Nucleation of superconductivity in a film in a reversing magnetic field

The linearized Ginzburg–Landau operator H = −∂²/∂x² + (−i∂/∂y − A(x))² acts in the continuum strip, with ∂ψ/∂x = ½ψ at x = 0 and ∂ψ/∂x = 0 at x = 4. The field B = A′ is 0 for 0 < x < 1, 0.5 for 1 < x < 3 and −0.5 for 3 < x < 4, and A(0) = 0. Enclose E, the bottom of the spectrum.

Bounds are rounded outwards (lower ones down, upper ones up), and the least values of G and the parabolas' minima are rounded down. Gaps come from the printed numbers.

Here A = 0, ½x − 0.5 and −½x + 2.5 in turn. For ψ = e^(iky)f(x), the potential for f is (A − k)², with lowest level E(k).

From above, take f = 7 + 6x − x² on 0 < x < 4.
x | ∫f² | ∫f′² | ∫Af² | ∫A²f²
0 to 1 | 1433/15 | 76/3 | 0 | 0
1 to 3 | 6496/15 | 32/3 | 3536/15 | 17056/105
3 to 4 | 3683/15 | 4/3 | 3709/20 | 20319/140
The best k is ⟨A⟩ ≈ 0.5441, with energy 0.0482 + 0.3973 − 0.2960 + 0.0316 (the last from the boundary), so E ≤ 0.182.

At k = 0.6, for any continuous F, expanding ∫(f′ + Ff)² ≥ 0 bounds E(k) by the least of G = F′ − F² + (A − 0.6)².
x | F | G | least
0 to 0.25 | −0.5 + 0.04x | 0.15 + 0.04x − 0.0016x² | 0.150
0.25 to 0.5 | −0.5 + 0.04x | 0.15 + 0.04x − 0.0016x² | 0.159
0.5 to 0.75 | −0.48 | 0.1296 | 0.129
0.75 to 1 | −0.48 | 0.1296 | 0.129
1 to 1.25 | −0.6 + 0.12x | 0.97 − 0.956x + 0.2356x² | 0.143
1.25 to 1.5 | −0.7 + 0.2x | 0.92 − 0.82x + 0.21x² | 0.162
1.5 to 1.75 | −0.7 + 0.2x | 0.92 − 0.82x + 0.21x² | 0.128
1.75 to 2 | −0.77 + 0.24x | 0.8571 − 0.7304x + 0.1924x² | 0.163
2 to 2.25 | −0.69 + 0.2x | 0.9339 − 0.824x + 0.21x² | 0.125
2.25 to 2.5 | −0.69 + 0.2x | 0.9339 − 0.824x + 0.21x² | 0.143
2.5 to 2.75 | −0.59 + 0.16x | 1.0219 − 0.9112x + 0.2244x² | 0.146
2.75 to 3 | −0.37 + 0.08x | 1.1531 − 1.0408x + 0.2436x² | 0.133
3 to 3.25 | −0.37 + 0.08x | 3.5531 − 1.8408x + 0.2436x² | 0.143
3.25 to 3.5 | −0.5 + 0.12x | 3.48 − 1.78x + 0.2356x² | 0.136
3.5 to 3.75 | −0.64 + 0.16x | 3.3604 − 1.6952x + 0.2244x² | 0.159
3.75 to 4 | −0.64 + 0.16x | 3.3604 − 1.6952x + 0.2244x² | 0.158
The boundary terms have the right sign, as F(0) = −0.5 ≥ −0.5 and F(4) = 0 ≤ 0, so E(0.6) ≥ 0.125, against an uncertified estimate of 0.164.

A ranges from 0 to 1, and beyond those k the potential only rises. In between, E(k) − k² is a minimum of functions linear in k, so it's concave and lies above its chords. Fine step potentials bound E(k) at each node:
k | E(k) ≥ | parabola below E back to the last node (rounded) | its minimum
0 | 0.384 | – | –
0.5 | 0.172 | k² − 0.9240k + 0.3840 | 0.170 at 0.46
0.6 | 0.164 | k² − 1.1800k + 0.5120 | 0.163 at 0.59
0.7 | 0.169 | k² − 1.2500k + 0.5540 | 0.163 at 0.63
1 | 0.282 | k² − 1.3233k + 0.6053 | 0.169 at 0.7
The weakest stretch, 0.6 to 0.7, gives E ≥ 0.163.

Finite elements at k = 0.612 give E ≤ 0.164004. Adding nodes where the bound is weakest, with each E(k) bounded to five places:
nodes | weakest k | lower | gap/max abs(B) | seconds
2 | 0.55 | 0.080 | 0.17 | 0.08
4 | 0.65 | 0.1613 | 0.0054 | 0.1
6 | 0.61 | 0.163961 | 8.6e-5 | 0.2
With 6 nodes, the parabolas stay above the unrounded upper bound outside [0.6, 0.62], so any minimizing k lies there.

At k = 0.612, ⟨x⟩ ≈ 2.63, ⟨(A − k)²⟩ ≈ 0.0811 and E″ ≈ 1.4, and the regions hold 0.0736, 0.5057 and 0.4207 of the state (uncertified).